20 free fermions in a floor plan of ten rectangles

· A · · ·
· B · · ·
C D · · ·
E F G H I
· J · · ·

The lettered columns are 2, 3, 2, 1 and 1 wide, and the rows, from the top, 2, 3, 2, 2 and 1 high. Spinless fermions fill the lowest 20 levels λₙ of the continuum −∇² in their union, which has hard walls. Bound each level and the total energy. How evenly do they spread?

Bounds are rounded outwards (lower ones down, upper ones up). Gaps and percentages come from the printed bounds.

With area 46, the Li–Yau bound on the sum is 2π×20²/46 ≥ 54.63. Cutting the region into rectangles, and freeing each side that isn't entirely wall, lowers every level. A rectangle's levels are π² times the sum of (half-waves/length)² along x and y:

piece | size | hard on | levels/π²
AB | 3×5 | left, right, top | (1/3)² + (1/10)² = 109/900; (1/3)² + (3/10)² = 181/900; (1/3)² + (1/2)² = 13/36; (2/3)² + (1/10)² = 409/900; (2/3)² + (3/10)² = 481/900; (1/3)² + (7/10)² = 541/900; too high: (2/3)² + (1/2)² = 25/36
CE | 2×4 | left, bottom, top | (1/4)² + (1/4)² = 1/8; (1/4)² + (1/2)² = 5/16; too high: (1/4)² + (3/4)² = 5/8
DFJ | 3×5 | bottom | 0 + (1/10)² = 1/100; 0 + (3/10)² = 9/100; (1/3)² + (1/10)² = 109/900; (1/3)² + (3/10)² = 181/900; 0 + (1/2)² = 1/4; (1/3)² + (1/2)² = 13/36; (2/3)² + (1/10)² = 409/900; 0 + (7/10)² = 49/100; (2/3)² + (3/10)² = 481/900; (1/3)² + (7/10)² = 541/900; too high: (2/3)² + (1/2)² = 25/36
GHI | 4×2 | right, bottom, top | (1/8)² + (1/2)² = 17/64; (3/8)² + (1/2)² = 25/64; too high: (5/8)² + (1/2)² = 41/64

Hard partitions raise every level:

piece | size | levels/π²
ABDFJ | 3×10 | (1/3)² + (1/10)² = 109/900; (1/3)² + (1/5)² = 34/225; (1/3)² + (3/10)² = 181/900; (1/3)² + (2/5)² = 61/225; (1/3)² + (1/2)² = 13/36; (2/3)² + (1/10)² = 409/900; (1/3)² + (3/5)² = 106/225; (2/3)² + (1/5)² = 109/225; (2/3)² + (3/10)² = 481/900; (1/3)² + (7/10)² = 541/900; (2/3)² + (2/5)² = 136/225; (2/3)² + (1/2)² = 25/36; (1/3)² + (4/5)² = 169/225; (2/3)² + (3/5)² = 181/225; too high: (1/3)² + (9/10)² = 829/900
CE | 2×4 | (1/2)² + (1/4)² = 5/16; (1/2)² + (1/2)² = 1/2; (1/2)² + (3/4)² = 13/16; too high: 1 + (1/4)² = 17/16
GHI | 4×2 | (1/4)² + (1/2)² = 5/16; (1/2)² + (1/2)² = 1/2; (3/4)² + (1/2)² = 13/16; too high: (1/4)² + 1 = 17/16

Crouzeix–Raviart levels μₙ on triangles of diameter at most h give 1/λₙ ≤ 1/μₙ + (0.1893h)² (Liu). This proves λ₂₂ ≥ 8.15, which lets the Lehmann–Goerisch method turn 21 piecewise polynomial Ritz functions into lower bounds. Level by level, there are four lower bounds and two upper ones:

n | ≥ cut | ≥ enclosing 9×10 box | ≥ Liu | ≥ Lehmann | ≤ Ritz | ≤ partitioned
1 | 0.098 | 0.220 | 0.749 | 0.75507 | 0.75508 | 1.196
2 | 0.888 | 0.516 | 1.312 | 1.31858 | 1.31859 | 1.492
3 | 1.195 | 0.586 | 1.718 | 1.73393 | 1.73395 | 1.985
4 | 1.195 | 0.882 | 1.854 | 1.86666 | 1.86667 | 2.676
5 | 1.233 | 1.010 | 2.522 | 2.54196 | 2.54198 | 3.085
6 | 1.984 | 1.195 | 2.772 | 2.79844 | 2.79846 | 3.085
7 | 1.984 | 1.375 | 3.286 | 3.32027 | 3.32030 | 3.565
8 | 2.467 | 1.491 | 3.420 | 3.45811 | 3.45813 | 4.486
9 | 2.621 | 1.700 | 3.595 | 3.63552 | 3.63555 | 4.650
10 | 3.084 | 1.984 | 4.264 | 4.31254 | 4.31256 | 4.782
11 | 3.564 | 2.048 | 4.558 | 4.61295 | 4.61298 | 4.935
12 | 3.564 | 2.066 | 4.618 | 4.67057 | 4.67062 | 4.935
13 | 3.855 | 2.344 | 5.026 | 5.09263 | 5.09271 | 5.275
14 | 4.485 | 2.589 | 5.357 | 5.44443 | 5.44455 | 5.933
15 | 4.485 | 2.675 | 5.678 | 5.76575 | 5.76581 | 5.966
16 | 4.836 | 2.837 | 6.006 | 6.11133 | 6.11161 | 6.854
17 | 5.274 | 2.954 | 6.135 | 6.24399 | 6.24426 | 7.414
18 | 5.274 | 3.144 | 6.927 | 7.05232 | 7.05292 | 7.940
19 | 5.932 | 3.440 | 7.014 | 7.15572 | 7.15669 | 8.020
20 | 5.932 | 3.528 | 7.190 | 7.32168 | 7.32312 | 8.020

Below, bracketing sums the cut and partitioned columns, and the finer Liu row and the last row sum theirs. The other rows are separate runs. Rows with a polynomial degree use Lehmann–Goerisch and Ritz, on meshes that are plain or graded towards the re-entrant corners. Liu's totals are compared with the last upper bound.

method | size | total ≥ | total ≤ | gap/upper | time
bracketing | 4 and 3 pieces | 63.9 | 96.3 | 34% | –
Liu, h = 0.90 | 458 edges | 70.12 | – | 18% | 70 ms
Liu, h = 0.23 | 7736 edges | 84.00 | – | 1.4% | 1.1 s
degree 2 | 131 functions | no bound, as Ritz value 21 is 8.462 | 90.91 | – | 10 ms
degree 3 | 319 functions | 82.8 | 85.8 | 3.5% | 40 ms
degree 3, graded | 727 functions | 84.0 | 85.6 | 1.9% | 80 ms
degree 5, graded | 3261 functions | 85.2124 | 85.2166 | 0.0049% | 0.3 s

A uniform gas would have 0.435 particles per unit area. The trial determinant has these densities, uncertified and rounded one by one:

   · 0.38    ·    ·    ·
   · 0.46    ·    ·    ·
0.41 0.53    ·    ·    ·
0.41 0.59 0.38 0.36 0.24
   · 0.29    ·    ·    ·